The 6gσ level of LiH³⁺ at R = 6 bohr

An electron in ℝ³ has H = −½Δ − 3/r_A − 1/r_B in atomic units, with A and B fixed 6 apart. In ξ = (r_A+r_B)/6 and η = (r_B−r_A)/6, 6gσ has axial angular momentum m = 0, one node in ξ and 4 nodes in η. We enclose the 6gσ eigenvalue E.

Bounds are rounded outwards (lower ones down, upper ones up). Gaps and percentages come from the printed numbers, unless stated otherwise.

At R = 0 the level is the 6g state of charge 4, at −2/9. 2sσ, 3pσ, 4dσ, 5fσ and 6gσ never cross, so at large R they end at −9/8 (n = 2 on A), −1/2 (n = 3 on A), −9/32 (n = 4 on A), −9/50 (n = 5 on A) and −1/8 (n = 2 on B) (in a tie B's state is lower, as it feels the larger neighbour), 6gσ with parabolic numbers n₁ = 1, n₂ = 0.

With E = −(1/18)p², 2r_Ar_B(H−E) splits into
X = −∂(ξ²−1)∂ + p²(ξ²−1) − 24ξ on ξ > 1 and Y = −∂(1−η²)∂ + p²(1−η²) − 12η on |η| < 1.
Let α be X's second eigenvalue, and β Y's fifth. Both grow with p, and they cancel at the p of 6gσ. So any p and λ with α ≥ λ ≥ −β prove E ≥ −(1/18)p², and the reverse inequalities prove the reverse.

For a lower bound take p = 2.18 and λ = −23.15, and put ν = 24/2p = 600/109 and x = 4.36(ξ−1). Expand in Laguerre functions, f = e^(−x/2) Σ cₖLₖ(x). X is the diagonal 8.72(k+1/2) − ν(ν−1) − 24, plus D†D with D = x d/dx + x/2 − 491/109. D†D is a sum of squares that link neighbouring k. Dropping the squares that reach k ≥ 4 can only lower X + 23.15. It leaves a diagonal tail ≥ 13.5 and this form, exact in the proof and rounded here:
−21.29c₀² − 12.57c₁² − 3.846c₂² + 4.874c₃² + (4.505c₀ + c₁)² + (3.505c₁ + 2c₂)² + (2.505c₂ + 3c₃)².
Gaussian elimination, here and below on the exact form, gives the pivots −0.995 (c₀), 21.1 (c₁), 4.10 (c₂), 0.106 (c₃). Each negative one counts an eigenvalue under λ, and with one negative pivot, α ≥ −23.15.

On series Σ (2l+1)uₗPₗ(η) of Legendre polynomials, Y − 23.15 has the form Σ [(2l+1)(l²+l−35.15)uₗ² + 12(l+1)(uₗ−uₗ₊₁)² + 4.7524(l+1)(l+2)(uₗ−uₗ₊₂)²/(2l+3)]. Dropping the squares that reach l ≥ 8 leaves a tail ≥ 36.85 and this symmetric 8×8 band matrix:
l | diagonal | to l+1 | to l+2 | pivot
0 | −19.98 | −12 | −3.168 | −20.0
1 | −57.75 | −24 | −5.703 | −50.5
2 | −74.43 | −36 | −8.147 | −64.3
3 | −61.79 | −48 | −10.56 | −43.7
4 | −7.242 | −60 | −12.96 | 37.6
5 | 101.3 | −72 | −15.35 | 38.9
6 | 258.0 | −84 | – | 49.8
7 | 412.1 | – | – | 121
With 4 negative pivots, β ≥ 23.15 and E ≥ −(1/18)(2.18)² ≥ −0.2641.

For an upper bound keep every square, but set the coefficients with k ≥ 4 or l ≥ 8 to zero, which can only raise α and β. At p = 2.16, λ = −23.25 and ν = 50/9, X + 23.25 gives
−21.74c₀² − 13.10c₁² − 4.459c₂² + 4.181c₃² + (4.556c₀ + c₁)² + (3.556c₁ + 2c₂)² + (2.556c₂ + 3c₃)² + (1.556c₃)²,
with pivots −0.986 (c₀), 21.6 (c₁), 3.73 (c₂), −0.152 (c₃), so α < −23.25. Y − 23.25 gives Σ [(2l+1)(l²+l−35.25)uₗ² + 12(l+1)(uₗ−uₗ₊₁)² + 4.6656(l+1)(l+2)(uₗ−uₗ₊₂)²/(2l+3)]:
l | diagonal | to l+1 | to l+2 | pivot
0 | −20.14 | −12 | −3.110 | −20.1
1 | −58.15 | −24 | −5.599 | −51.0
2 | −75.14 | −36 | −7.998 | −65.0
3 | −62.78 | −48 | −10.37 | −44.8
4 | −8.527 | −60 | −12.72 | 35.4
5 | 99.69 | −72 | −15.07 | 31.8
6 | 273.9 | −84 | – | 15.2
7 | 526.1 | – | – | −536
With 5 negative pivots, β < 23.25 and E < −0.2592.

Keeping N Laguerre and L Legendre terms, and tuning p, gives these bounds on E. The spreads are the distances between the two bounds on α, and on β, at the true p.
N | L | α spread | β spread | lower | upper | gap/(−E) | time
0 | 0 | – | – | −0.803 | none | – | 5 ms
3 | 6 | 2 | 2 | −0.299 | −0.230 | 26% | 8 ms
4 | 8 | 0.2 | 0.06 | −0.2633 | −0.2598 | 1.3% | 9 ms
5 | 10 | 0.0009 | 0.0001 | −0.261258 | −0.261241 | 0.0065% | 8 ms
6 | 12 | 2×10⁻⁶ | 8×10⁻⁸ | −0.261249127 | −0.261249092 | 1.3×10⁻⁵% | 10 ms
8 | 12 | 1×10⁻⁹ | 8×10⁻⁸ | −0.2612491116 | −0.2612491103 | 5.0×10⁻⁷% | 10 ms
The first row, with no squares, solves 6p + 12/p − 144/p² = 16. With long cuts but one whole group of squares omitted, the bound is −0.516 without 12(1−η) (98% too low), −0.387 without D†D (48% too low) and −0.303 without p²(1−η²) (16% too low).

Uncertified, the eigenfunctions of X and Y for 6gσ have ⟨ξ⟩ = 1.848, ⟨ξ²⟩ = 4.369, ⟨η⟩ = −0.149 and ⟨η²⟩ = 0.509. So ⟨1/r_A⟩ = (1/3)(1.848 − 0.149)/(4.369 − 0.509) = 0.147, ⟨1/r_B⟩ = (1/3)(1.848 + 0.149)/(4.369 − 0.509) = 0.172. Their unrounded values give ⟨−½Δ⟩ = 0.351 and, by the virial theorem, dE/dR = −0.015.

Changing B's charge at R = 6, cuts that reach a gap of 0.01% before rounding give:
Z_B | p | N | L | E
0 | 1.5 | 6 | 10 | [−0.12501, −0.12499]
0.25 | 1.7 | 6 | 10 | [−0.15226, −0.15225]
0.5 | 1.8 | 6 | 10 | [−0.18387, −0.18386]
0.75 | 2.0 | 6 | 10 | [−0.22025, −0.22024]
1 | 2.2 | 5 | 10 | [−0.26126, −0.26124]
1.25 | 2.3 | 5 | 10 | [−0.30621, −0.30620]
1.5 | 2.5 | 5 | 10 | [−0.35428, −0.35426]